The order of the low levels of BH₂⁵⁺ (isosceles triangle with apex angle 90°, R = 2 bohr)

Two electrons move in the continuum around fixed nuclei: H(1) and H(2) are each a distance R from B, at an angle of 90°, where R = 2. In atomic units Ĥ = h₁ + h₂ + 1/r₁₂, with h = −∇²/2 − 1/r_H(1) − 5/r_B − 1/r_H(2). Energies omit the nuclear repulsion, 2·5/2 + 1/2.828 ≈ 5.354. The point group is C2v, with H(1) at (0, 1.41, −1.01), B at (0, 0, 0.40) and H(2) at (0, −1.41, −1.01). Levels are numbered 1¹A₁, 2¹A₁, … in each sector. How much of their order can be proved?

Bounds are rounded outwards (lower ones down, upper ones up). Gaps come from the printed numbers.

The states of h below −1.13 are counted by the eigenvalues above 1 of its Birman–Schwinger kernel. Expanding that in 1950 Sturmians, with a bound on the rest, shows that eigenvalue number 31 is at most 0.964, so there are only 30: 13×a₁ + 7×b₂ + 7×b₁ + 3×a₂. Gaussian orbitals |i⟩ approximate those, and 7×a₁ + 4×b₂ + 3×b₁ + a₂ more allow for correlation. Bounds on their residuals prove h ≥ Σ eᵢ|i⟩⟨i| − 1.13(1 − P), where P projects on all 45. These are the main ones used below, with their radius about the centre of charge, their mean inverse distance from each kind of centre (which shows where they sit) and their e:

orbital | √⟨r²⟩ | ⟨1/r_H(1)⟩ | ⟨1/r_B⟩ | e
1a₁ | 0.530 | 0.50 | 5.00 | −13.507
2a₁ | 1.08 | 0.65 | 1.19 | −4.382
1b₂ | 1.16 | 0.56 | 1.21 | −4.190
1b₁ | 1.13 | 0.48 | 1.27 | −4.077
3a₁ | 1.4 | 0.41 | 1.28 | −3.938
2b₂ | 1.9 | 0.85 | 0.66 | −2.846
4a₁ | 1.9 | 0.79 | 0.72 | −2.722
5a₁ | 1.9 | 0.55 | 0.60 | −2.385
2b₁ | 2.0 | 0.50 | 0.63 | −2.335
1a₂ | 2.0 | 0.47 | 0.60 | −2.271

Without repulsion a configuration has its bare energy, the sum of its e. A state with an electron outside P is only known to lie above −13.507 − 1.13 = −14.637, a ceiling on every bound from these orbitals. Bazley's projection restores part of the repulsion: by Cauchy–Schwarz, 1/r₁₂ is at least the operator that is (Q r₁₂ Q)⁻¹ on a set Q of configurations and 0 elsewhere, so that replacement lowers every level. Here Q holds all 2025 products, and the true Ĥ in the same space gives upper bounds (36 s). Each gap is relative to the level's distance below the one-electron ion at −13.500.

level | leading configuration (uncertified) | its bare energy | lower | upper | gap
1¹A₁ | (1a₁)² 98% | −13.507 − 13.507 = −27.014 | −24.234 | −24.023 | 2.0%
1³A₁ | 1a₁ 2a₁ 94% | −13.507 − 4.382 = −17.889 | −16.975 | −16.961 | 0.40%
2¹A₁ | 1a₁ 2a₁ 92% | −13.507 − 4.382 = −17.889 | −16.878 | −16.846 | 0.96%
1³B₂ | 1a₁ 1b₂ 94% | −13.507 − 4.190 = −17.697 | −16.695 | −16.679 | 0.50%
1¹B₂ | 1a₁ 1b₂ 90% | −13.507 − 4.190 = −17.697 | −16.626 | −16.598 | 0.90%
1³B₁ | 1a₁ 1b₁ 96% | −13.507 − 4.077 = −17.584 | −16.523 | −16.506 | 0.57%
2³A₁ | 1a₁ 3a₁ 95% | −13.507 − 3.938 = −17.445 | −16.448 | −16.431 | 0.58%
1¹B₁ | 1a₁ 1b₁ 94% | −13.507 − 4.077 = −17.584 | −16.436 | −16.403 | 1.1%
3¹A₁ | 1a₁ 3a₁ 93% | −13.507 − 3.938 = −17.445 | −16.337 | −16.300 | 1.3%
2³B₂ | 1a₁ 2b₂ 93% | −13.507 − 2.846 = −16.353 | −15.732 | −15.709 | 1.0%
2¹B₂ | 1a₁ 2b₂ 89% | −13.507 − 2.846 = −16.353 | −15.700 | −15.669 | 1.4%
3³A₁ | 1a₁ 4a₁ 93% | −13.507 − 2.722 = −16.229 | −15.613 | −15.592 | 1.0%
4¹A₁ | 1a₁ 4a₁ 88% | −13.507 − 2.722 = −16.229 | −15.558 | −15.521 | 1.8%
4³A₁ | 1a₁ 5a₁ 95% | −13.507 − 2.385 = −15.892 | −15.338 | −15.318 | 1.1%
5¹A₁ | 1a₁ 5a₁ 94% | −13.507 − 2.385 = −15.892 | −15.334 | −15.313 | 1.2%
2³B₁ | 1a₁ 2b₁ 93% | −13.507 − 2.335 = −15.842 | −15.276 | −15.256 | 1.1%
2¹B₁ | 1a₁ 2b₁ 91% | −13.507 − 2.335 = −15.842 | −15.261 | −15.237 | 1.4%
1³A₂ | 1a₁ 1a₂ 95% | −13.507 − 2.271 = −15.778 | −15.225 | −15.205 | 1.2%
1¹A₂ | 1a₁ 1a₂ 95% | −13.507 − 2.271 = −15.778 | −15.224 | −15.204 | 1.2%

The same calculation puts every other level at −15.159 or above, so exactly 10·1 + 9·3 = 37 states lie lower, counting each level's spin and spatial degeneracy. The proved order is 1¹A₁ < 1³A₁ < 2¹A₁ < 1³B₂ < 1¹B₂ < 1³B₁ < {2³A₁, 1¹B₁} < 3¹A₁ < 2³B₂ < 2¹B₂ < 3³A₁ < 4¹A₁ < {4³A₁, 5¹A₁} < {2³B₁, 2¹B₁} < {1³A₂, 1¹A₂}, with overlapping enclosures in braces.

Separate Temple–Lehmann bounds with correlated Gaussians narrow 1¹A₁ to [−24.032262, −24.032239], 1³A₁ to [−16.962817, −16.962336], 2¹A₁ to [−16.84877, −16.84828], 1³B₂ to [−16.681006, −16.680234] and 3¹A₁ to [−16.30407, −16.30320].

Where one configuration makes up at least half of both a triplet and a singlet of the same symmetry, the best of these enclosures test Hund's rule. The means are those of the pure configuration in each spin:

configuration | levels | ⟨r₁₂⟩ | ⟨1/r₁₂⟩ | singlet − triplet | lower level
1a₁ 2a₁ | 1³A₁, 2¹A₁ | 1.21, 1.18 | 0.996, 1.17 | [0.113566, 0.114537] | triplet
1a₁ 1b₂ | 1³B₂, 1¹B₂ | 1.11, 1.06 | 1.10, 1.26 | [0.054234, 0.083006] | triplet
1a₁ 1b₁ | 1³B₁, 1¹B₁ | 1.06, 1.00 | 1.14, 1.32 | [0.070, 0.120] | triplet
1a₁ 3a₁ | 2³A₁, 3¹A₁ | 1.14, 1.10 | 1.05, 1.26 | [0.12693, 0.14480] | triplet
1a₁ 2b₂ | 2³B₂, 2¹B₂ | 1.94, 1.93 | 0.632, 0.670 | [0.009, 0.063] | triplet
1a₁ 4a₁ | 3³A₁, 4¹A₁ | 2.03, 2.02 | 0.633, 0.707 | [0.034, 0.092] | triplet
1a₁ 5a₁ | 4³A₁, 5¹A₁ | 1.94, 1.94 | 0.599, 0.606 | [−0.016, 0.025] | undecided
1a₁ 2b₁ | 2³B₁, 2¹B₁ | 2.00, 1.99 | 0.609, 0.633 | [−0.005, 0.039] | undecided
1a₁ 1a₂ | 1³A₂, 1¹A₂ | 1.92, 1.92 | 0.602, 0.605 | [−0.019, 0.021] | undecided